Ground-state bootstrap of coupled anharmonic modes

On the whole of ℝ³, with ħ = 1, H = ½(p_x² + p_y² + p_z²) + V and
  V = 0.5x² + 0.25x⁴ − 2y² + 0.5y⁴ + z² + 0.5z⁴ − 0.5xy² + 0.1xz.
Bound the ground energy E₀ on both sides.

Bounds, including derived ones, are rounded outwards (lower ones down, upper ones up). Widths, growth factors and percentages come from the printed numbers.

The ground state is invariant under y → −y. The partial derivatives of V are
  V_x = x³ − 0.5y² + x + 0.1z
  V_y = 2y³ − xy − 4y
  V_z = 2z³ + 0.1x + 2z
Stationarity, ⟨[H, O]⟩ = 0, gives
  O = xp_x: ⟨p_x²⟩ = ⟨x⁴⟩ − 0.5⟨xy²⟩ + ⟨x²⟩ + 0.1⟨xz⟩
  O = yp_y: ⟨p_y²⟩ = 2⟨y⁴⟩ − ⟨xy²⟩ − 4⟨y²⟩
  O = zp_z: ⟨p_z²⟩ = 2⟨z⁴⟩ + 0.1⟨xz⟩ + 2⟨z²⟩
  O = p_x: ⟨x³⟩ − 0.5⟨y²⟩ + ⟨x⟩ + 0.1⟨z⟩ = 0
  O = p_z: 2⟨z³⟩ + 0.1⟨x⟩ + 2⟨z⟩ = 0
So E₀ = ⟨ε⟩, with ε = 0.75x⁴ + 1.5y⁴ + 1.5z⁴ − 1.25xy² + x² + 0.2xz − 4y² + 2z².

Every state has ⟨O†O⟩ ≥ 0, and the ground state also has ⟨O†[H, O]⟩ ≥ 0, as O cannot lower its energy. For O = ∂_x + W, with a polynomial W, these are ⟨P⟩ ≥ 0 and ⟨N⟩ ≥ 0, where
  P = xV_x + W² − W_x, N = ½V_xx − 2WV_x + 0.5|∇W|², and likewise in the other variables.

From below:
  O = ∂_x + 1.1x + 0.3x² − 0.3y²: P₁ = 1.09x⁴ − 0.18x²y² + 0.09y⁴ + 0.66x³ − 1.16xy² + 2.21x² + 0.1xz − 0.6x − 1.1
  O = ∂_y + 0.2y: P₂ = 2y⁴ − xy² − 3.96y² − 0.2
  O = ∂_z + 1.6z: P₃ = 2z⁴ + 0.1xz + 4.56z² − 1.6
  ε − 0.5P₁ − 0.5P₂ − 0.5P₃ = 0.205x⁴ + 0.09x²y² + 0.455y⁴ + 0.5z⁴ − 0.33x³ − 0.17xy² − 0.105x² + 0.1xz − 2.02y² − 0.28z² + 0.3x + 1.45
This equals −1.05 + vᵀGv, where the positive pivots of G's Gaussian elimination show that it is a sum of squares:
  v = (z², y², x², z, x, 1), G = [0.5, 0, 0, 0, 0, −0.2; 0, 0.455, 0.045, 0, −0.085, −1.01; 0, 0.045, 0.205, 0, −0.165, −0.2; 0, 0, 0, 0.12, 0.05, 0; 0, −0.085, −0.165, 0.05, 0.295, 0.15; −0.2, −1.01, −0.2, 0, 0.15, 2.5], pivots ≈ 0.50, 0.46, 0.20, 0.12, 0.14, 0.028
Hence E₀ ≥ −1.05.

From above:
  O = ∂_x + 1.8x: N₄ = −3.6x⁴ + 1.8xy² − 2.1x² − 0.36xz + 2.12
  O = ∂_y + 1.1y: N₅ = −4.4y⁴ + 2.2xy² + 11.8y² − 0.5x − 1.395
  O = ∂_z + 2.1z: N₆ = −8.4z⁴ − 0.42xz − 5.4z² + 3.205
  −ε − 0.292N₄ − 0.341N₅ − 0.268N₆ − 0.103V_x + 0.003V_z = 0.3012x⁴ + 0.0004y⁴ + 0.7512z⁴ − 0.103x³ − 0.0258xy² + 0.006z³ − 0.3868x² + 0.01768xz + 0.0277y² − 0.5528z² + 0.0678x − 0.0043z − 1.002285
This equals −1.27 + Σ vᵀGv:
  v = (z², y², x², z, x, 1), G = [0.7512, 0, 0, 0.003, 0, −0.29; 0, 0.0004, −0.007, 0, 0.0011, 0.00435; 0, −0.007, 0.3012, 0, −0.0515, −0.2; 0.003, 0, 0, 0.0272, 0.00884, −0.00215; 0, 0.0011, −0.0515, 0.00884, 0.0132, 0.0339; −0.29, 0.00435, −0.2, −0.00215, 0.0339, 0.267715], pivots ≈ 0.75, 4.0×10⁻⁴, 0.18, 0.027, 0.0015, 0.023
  v = (xy, y), G = [0.014, −0.014; −0.014, 0.019], pivots ≈ 0.014, 0.0050
Hence E₀ ≤ 1.27.

Give weight 1 to x, y and z and weight 2 to each momentum. Both conditions, for all O up to a total weight, and stationarity, for products of two such O, form a semidefinite program in the moments. Its least and greatest ⟨H⟩ bound E₀, and its duals are checked exactly. The width between the bounds is relative to the zero-point energy, E₀ − min V ≈ 2.90.

constraints | free moments | lower | upper | width | seconds
⟨V⟩ with position moments only | 21 | −2.4615 | none | — | 0.02
weight 2, without ⟨O†[H, O]⟩ ≥ 0 | 18 | −0.89 | none | — | 0.04
weight 2 (13 operators) | 28 | −0.89 | 1.23 | 0.73 | 0.06
weight 3 (32 operators) | 78 | 0.29 | 0.88 | 0.20 | 0.5
weight 4 (71 operators) | 149 | 0.4286 | 0.526 | 0.034 | 6
weight 5 (140 operators) | 297 | 0.43397 | 0.459 | 0.0086 | 86

Trial states give E₀ ≤ 0.466 (Hartree product) and E₀ ≤ 0.43427 (24 oscillator states a variable). The bootstrap's upper bound passes the first at weight 5.

With constraints left out at weight 3, each bound's distance from the opposite end of the best interval, [0.43397, 0.43427], grows by the factor in brackets:

restriction | lower | upper
no O above weight 2 mixes three variables | 0.29 (×1.0) | 0.88 (×1.0)
⟨O†O⟩ only without momenta | −1.80 (×15) | 1.14 (×1.6)
⟨O†O⟩ only to weight 2 | −0.89 (×9.2) | 1.17 (×1.7)
no O of weight 3 acts on x | 0.23 (×1.4) | 1.10 (×1.5)
no O of weight 3 acts on z | 0.21 (×1.6) | 1.00 (×1.3)

The same constraints bound other means. The further columns are uncertified.

mean of | certified at weight 3 | a loose optimum at weight 2, without ⟨O†[H, O]⟩ ≥ 0 | Hartree product state
x | [0.21, 0.47] | 0.50 | 0.39
z | [−0.016, −0.004] | −0.013 | −0.011
x² | [0.41, 0.55] | 0.59 | 0.48
y² | [0.9, 2.0] | 2.27 | 1.63
z² | [0.2642, 0.2682] | 0.31 | 0.27
x²y² | [0.47, 1.16] | 1.35 | 0.79
y²z² | [0.23, 0.55] | 0.70 | 0.44
xz | [−0.0142, −0.0048] | −0.013 | −0.0044
x⁴ | [0.48, 0.74] | 0.70 | 0.60

The variance of z is at least 0.263, so the dipole sum rule makes its polarizability at least 4 × 0.263² ≥ 0.276. A Gaussian with variances 0.32, 0.2 and 0.26, centred at (0.43, 1.3, −0.01), gives E₀ ≤ 0.600, above the best upper bound by 5.7% of the zero-point energy. The harmonic approximation min V + ½Σω, with min V ≈ −2.461 and ω ≈ 1.41, 1.55, 3.14, gives 0.589, which is provably too high.